Bounds from concavity in the Hubbard model on a chain with triangles, four-rings and four sites per cell at n = 1

Spin-½ electrons move on an infinite one-dimensional lattice with sites A, B, C and D in each cell. Each cell's bonds, with the far end's cell offset in brackets, are of four types:
  α: A–B, A–D
  β: A–C
  γ: B–D
  δ: A–D(1), B–A(1)
Coordination numbers are 5 for A, 3 for B and D, and 1 for C.

  H = −Σ_bonds t T_ij + Σ_sites U d_i,

with T_ij = Σ_σ (c†_iσ c_jσ + h.c.), n_i = n_i↑ + n_i↓ and d_i = n_i↑ n_i↓. Here t = 1 and U = 4. There is n = 1 electron per site, and e is the ground-state energy per site. What do energy bounds at other values of U prove about w = ⟨∂H/∂U⟩ per site, in any ground state at U = 4?

Bounds on e and w are rounded outwards (lower ones down, upper ones up). Gaps come from the printed numbers.

Here w = 0.25⟨d_i on A⟩ + 0.5⟨d_i on B and D⟩ + 0.25⟨d_i on C⟩, averaged over equivalent terms. The ground state at U = 4 is a trial state at any other U, so e(U) ≤ e(4) + (U − 4)w. A lower bound at a larger U therefore limits w from below, and one at a smaller U from above.

Lower bounds come from Anderson's argument. In a symmetry-averaged state equivalent terms have equal means, so one cell of H − μ Σ n_i has the same mean as any cluster operator h with the same total coefficient for each type of term. That mean is at least the lowest level of h over all particle numbers, or the sum of these if several clusters share h. The equivalent sites are B ~ D. The coefficients are optimized on the sites A0 B0 D0 A1 (I) and A0 B0 C0 D0 (II), and then on A0 B0 C0 D0 A1 B1 C1 D1, there with T_ij and S_i·S_j allowed on further pairs (S_i the spin at i), in 6 s a point. Sites are named by position, so B1 is site B of cell 1. Upper bounds are from matrix-product states of bond dimension up to 56. The gap between the two is given relative to the energy that the upper bound gains over uncorrelated sites, filled at random so as to minimize just the on-site terms. These have energy 0.

At U = 4, with sites numbered from 1 as listed, the coefficients on four sites, at μ = 1.91, round to
  h on I = −1.06 T_12 − 0.11 T_13 − 0.95 T_23 − 2 T_24 + 2.09 d_4 + 8 d_2 − 0.12 n_1 − 0.75 n_4 − 3.62 n_2 − 0.09 n_3.
  h on II = −0.83(T_12 + T_14)/2 − T_13 − 0.05 T_24 + 1.91 d_1 + 4 d_3 − 1.04 n_1 − 0.11(n_2 + n_4)/2 − 1.91 n_3.
With 0, 1, 2, … electrons the lowest levels are about 0.00, −4.99, −7.38, −7.577, −7.576, −7.569, −7.561, −4.72, 0.93 on I; 0.00, −2.61, −4.20, −4.388, −4.393, −4.398, −4.394, −2.89, −0.21 on II. The proved minima give e ≥ [−7.5771 − 4.3980 + 1.91 × 4]/4 ≥ −1.084. A separate certificate, not shown, has less rounded coefficients, and its own minima over all particle numbers give −1.081.

At U = 8, the coefficients on four sites, at μ = 3.91, round to
  h on I = −1.16 T_12 − 0.13 T_13 − 0.95 T_23 − 2 T_24 + 0.55 d_1 + 3.97 d_4 + 15.88 d_2 + 0.01 d_3 − 0.39 n_1 − 1.76 n_4 − 7.62 n_2 − 0.08 n_3.
  h on II = −0.71(T_12 + T_14)/2 − T_13 − 0.05 T_24 + 3.48 d_1 + 0.11(d_2 + d_4)/2 + 8 d_3 − 1.76 n_1 − 0.12(n_2 + n_4)/2 − 3.91 n_3.
The levels are about 0.00, −8.49, −11.31, −11.778, −11.810, −11.811, −11.57, −8.38, 0.71 on I; 0.00, −4.31, −6.42, −6.595, −6.610, −6.590, −6.55, −4.45, 0.01 on II. The proved minima give e ≥ [−11.8112 − 6.6100 + 3.91 × 4]/4 ≥ −0.696. A separate certificate with less rounded coefficients gives −0.693.

The table's other lower bounds, including all those on 8 sites, come from separate certificates that are not shown. Unless stated otherwise, what follows uses the better lower bound in each row.
U | lower bound, 4 sites | lower bound, 8 sites | upper bound | gap
0 | −1.826 | −1.541 | – | –
1 | −1.595 | −1.307 | – | –
2 | −1.395 | −1.110 | −0.973 | 14%
3 | −1.225 | −0.946 | – | –
4 | −1.081 | −0.810 | −0.679 | 19%
6 | −0.856 | −0.610 | – | –
8 | −0.693 | −0.479 | −0.385 | 24%
12 | −0.488 | −0.331 | – | –
16 | −0.370 | −0.251 | – | –

The chords from U = 4 are:
  to 0: w ≤ (−0.679 + 1.541)/4 ≤ 0.216
  to 1: w ≤ (−0.679 + 1.307)/3 ≤ 0.210
  to 2: w ≤ (−0.679 + 1.110)/2 ≤ 0.216
  to 3: w ≤ (−0.679 + 0.946) ≤ 0.267
  to 6: w ≥ (−0.610 + 0.679)/2 ≥ 0.034
  to 8: w ≥ (−0.479 + 0.679)/4 ≥ 0.050
  to 12: w ≥ (−0.331 + 0.679)/8 ≥ 0.043
  to 16: w ≥ (−0.251 + 0.679)/12 ≥ 0.035
So 0.050 ≤ w ≤ 0.210, from U = 8 and 1. The trial state has 0.117 (uncertified). With four sites the range is 0.025 to 0.287. The short chord to 6 is not the best, and over so small a step the gap 0.131 amounts to 0.066 in w.

At U = 2 the best chords go to 6 and 0: w ≥ (−0.610 + 0.973)/4 ≥ 0.090 and w ≤ (−0.973 + 1.541)/2 ≤ 0.284, against 0.179 in the trial state.
At U = 8 the best chords go to 16 and 4: w ≥ (−0.251 + 0.385)/8 ≥ 0.016 and w ≤ (−0.385 + 0.810)/4 ≤ 0.107, against 0.044 in the trial state.
These two ranges overlap, so they do not prove that w changes at all. Concavity also fills in the table: e(5) is at least the average of −0.810 and −0.610, so at least −0.710, and at most −0.679 + 1 × (0.210) ≤ −0.469.